Concavity in a coupling for the spin-1/2 XXZ model on a graph of six sites and eleven bonds

The bonds ⟨ij⟩ are 1–2, 1–3, 1–4, 2–4, 2–5, 3–4, 3–5, 3–6, 4–5, 4–6, 5–6. H = Σ J [Δ SᵢᶻSⱼᶻ − SᵢˣSⱼˣ − SᵢʸSⱼʸ], in the sector whose total Sᶻ is N below its maximum. Bound the lowest eigenvalue E(Δ) over the whole range given, and at its midpoint the ground-state mean O of dH/dΔ, which is Σ J SᵢᶻSⱼᶻ.
  (a) N = 3; J = 4; 0 ≤ Δ ≤ 2
  (b) N = 3; J = 8 on 1–2, 16 on 3–4, 3–5, 4–5 and 4 elsewhere; −1 ≤ Δ ≤ 3
  (c) N = 3; J = 4 on 1–4, 2–4, 4–6 and 8 elsewhere; −1 ≤ Δ ≤ 3

Bounds are rounded outwards (lower ones down, upper ones up). Percentages come from the rounded numbers as printed.

(a) No off-diagonal element is positive, so by Perron–Frobenius some ground state is nonnegative and has every symmetry. Up to the site permutation (1 2)(3 5), and flipping all spins, the amplitudes (with their weights) are ψ₁ on ↓↓↓↑↑↑ (4), ψ₂ on ↓↓↑↓↑↑ (2), ψ₃ on ↓↓↑↑↑↓ (2), ψ₄ on ↓↑↓↓↑↑ (4), ψ₅ on ↓↑↓↑↓↑ (4), ψ₆ on ↓↑↑↓↓↑ (4). The weight w counts the configurations that share an amplitude. H is symmetric for the squared norm Σ wψ², and ⟨H⟩ = Σ wψ(Hψ)/Σ wψ². On the amplitudes, H acts as
  (Hψ)₁ = (−2 − Δ)ψ₁ − 2ψ₂ − 2ψ₃ − 2ψ₄ − 2ψ₅ − 2ψ₆
  (Hψ)₂ = −4ψ₁ + Δψ₂ − 2ψ₃ − 4ψ₆
  (Hψ)₃ = −4ψ₁ − 2ψ₂ − 3Δψ₃ − 4ψ₅ − 4ψ₆
  (Hψ)₄ = −2ψ₁ + (−2 − Δ)ψ₄ − 4ψ₅ − 4ψ₆
  (Hψ)₅ = −2ψ₁ − 2ψ₃ − 4ψ₄ + (−2 − 3Δ)ψ₅ − 4ψ₆
  (Hψ)₆ = −2ψ₁ − 2ψ₂ − 2ψ₃ − 4ψ₄ − 4ψ₅ + (−2 − 5Δ)ψ₆

For any positive ψ, the lowest level is a weighted average of the entry-by-entry ratios Hψ/ψ, as the overlap of ψ with that nonnegative ground state shows. So the least ratio is a lower bound (Barta). Barta's bound at the two ends:
  at Δ = 0, ψ = (26, 23, 31, 28, 32, 35) gives Hψ = (−350, −306, −418, −376, −430, −470) and E ≥ −418/31 ≥ −13.49
  at Δ = 2, ψ = (23, 18, 37, 27, 39, 55) gives Hψ = (−444, −350, −726, −530, −760, −1080) and E ≥ −216/11 ≥ −19.64
A minimum of linear functions is concave, so in between E lies above the chord through these bounds: E ≥ −13.49 − 3.075Δ.

The trial state (6, 5, 9, 7, 9, 11) gives
  E ≤ [−2256 − 860 − 2052 − 2968 − 4320 − 5544 + (−144 + 50 − 486 − 196 − 972 − 2420)Δ]/(144 + 50 + 162 + 196 + 324 + 484) = (−18000 − 4168Δ)/1360,
so −16.565 ≤ E(1) ≤ −16.3. The midpoint's ground state is a trial state at both ends, so E(midpoint ± s) ≤ E(midpoint) ± sO. Thus (−19.64 + 16.3) ≤ O ≤ (−16.3 + 13.49), or −3.340 ≤ O ≤ −2.810. Numerically (uncertified) E(1) ≈ −16.304 and O ≈ −3.074, so the range is 17% of |O|.

(b) Now
  (Hψ)₁ = (−8 − 3Δ)ψ₁ − 8ψ₂ − 2ψ₃ − 2ψ₄ − 2ψ₅ − 2ψ₆
  (Hψ)₂ = −16ψ₁ − Δψ₂ − 2ψ₃ − 4ψ₆
  (Hψ)₃ = −4ψ₁ − 2ψ₂ + 7Δψ₃ − 4ψ₅ − 4ψ₆
  (Hψ)₄ = −2ψ₁ + (−2 − 5Δ)ψ₄ − 10ψ₅ − 12ψ₆
  (Hψ)₅ = −2ψ₁ − 2ψ₃ − 10ψ₄ + (−4 − 7Δ)ψ₅ − 10ψ₆
  (Hψ)₆ = −2ψ₁ − 2ψ₂ − 2ψ₃ − 12ψ₄ − 10ψ₅ + (−2 − 9Δ)ψ₆

Barta's bound at the two ends:
  at Δ = −1, ψ = (1, 1, 1, 1, 1, 1) gives Hψ = (−21, −21, −21, −21, −21, −21) and E ≥ −21
  at Δ = 3, ψ = (13, 11, 8, 39, 46, 56) gives Hψ = (−607, −481, −314, −1821, −2142, −2616) and E ≥ −327/7 ≥ −46.72
The chord gives E ≥ −27.43 − 6.43Δ.

The trial state (6, 5, 4, 13, 14, 15) gives
  E ≤ [−4320 − 1640 − 1200 − 18616 − 19936 − 21360 + (−432 − 50 + 224 − 3380 − 5488 − 8100)Δ]/(144 + 50 + 32 + 676 + 784 + 900) = (−67072 − 17226Δ)/2586,
so −33.860 ≤ E(1) ≤ −32.59. The ends then give (−46.72 + 32.59)/2 ≤ O ≤ (−32.59 + 21)/2, or −7.065 ≤ O ≤ −5.795. Numerically E(1) ≈ −32.602 and O ≈ −6.657, so the range is 19% of |O|.

(c) Now
  (Hψ)₁ = (−4 − Δ)ψ₁ − 4ψ₂ − 4ψ₃ − 2ψ₄ − 4ψ₅ − 2ψ₆
  (Hψ)₂ = −8ψ₁ + Δψ₂ − 2ψ₃ − 8ψ₆
  (Hψ)₃ = −8ψ₁ − 2ψ₂ − 3Δψ₃ − 4ψ₅ − 8ψ₆
  (Hψ)₄ = −2ψ₁ + (−2 − Δ)ψ₄ − 8ψ₅ − 8ψ₆
  (Hψ)₅ = −4ψ₁ − 2ψ₃ − 8ψ₄ + (−4 − 7Δ)ψ₅ − 8ψ₆
  (Hψ)₆ = −2ψ₁ − 4ψ₂ − 4ψ₃ − 8ψ₄ − 8ψ₅ + (−2 − 9Δ)ψ₆

Barta's bound at the two ends:
  at Δ = −1, ψ = (1, 1, 1, 1, 1, 1) gives Hψ = (−19, −19, −19, −19, −19, −19) and E ≥ −19
  at Δ = 3, ψ = (13, 13, 22, 21, 41, 52) gives Hψ = (−541, −525, −908, −875, −1705, −2170) and E ≥ −1085/26 ≥ −41.74
The chord gives E ≥ −24.685 − 5.685Δ.

The trial state (5, 5, 7, 7, 10, 11) gives
  E ≤ [−2880 − 1420 − 2492 − 5376 − 8720 − 9504 + (−100 + 50 − 294 − 196 − 2800 − 4356)Δ]/(100 + 50 + 98 + 196 + 400 + 484) = (−30392 − 7696Δ)/1328,
so −30.370 ≤ E(1) ≤ −28.68. The ends then give (−41.74 + 28.68)/2 ≤ O ≤ (−28.68 + 19)/2, or −6.530 ≤ O ≤ −4.840. Numerically E(1) ≈ −28.686 and O ≈ −5.789, so the range is 29% of |O|.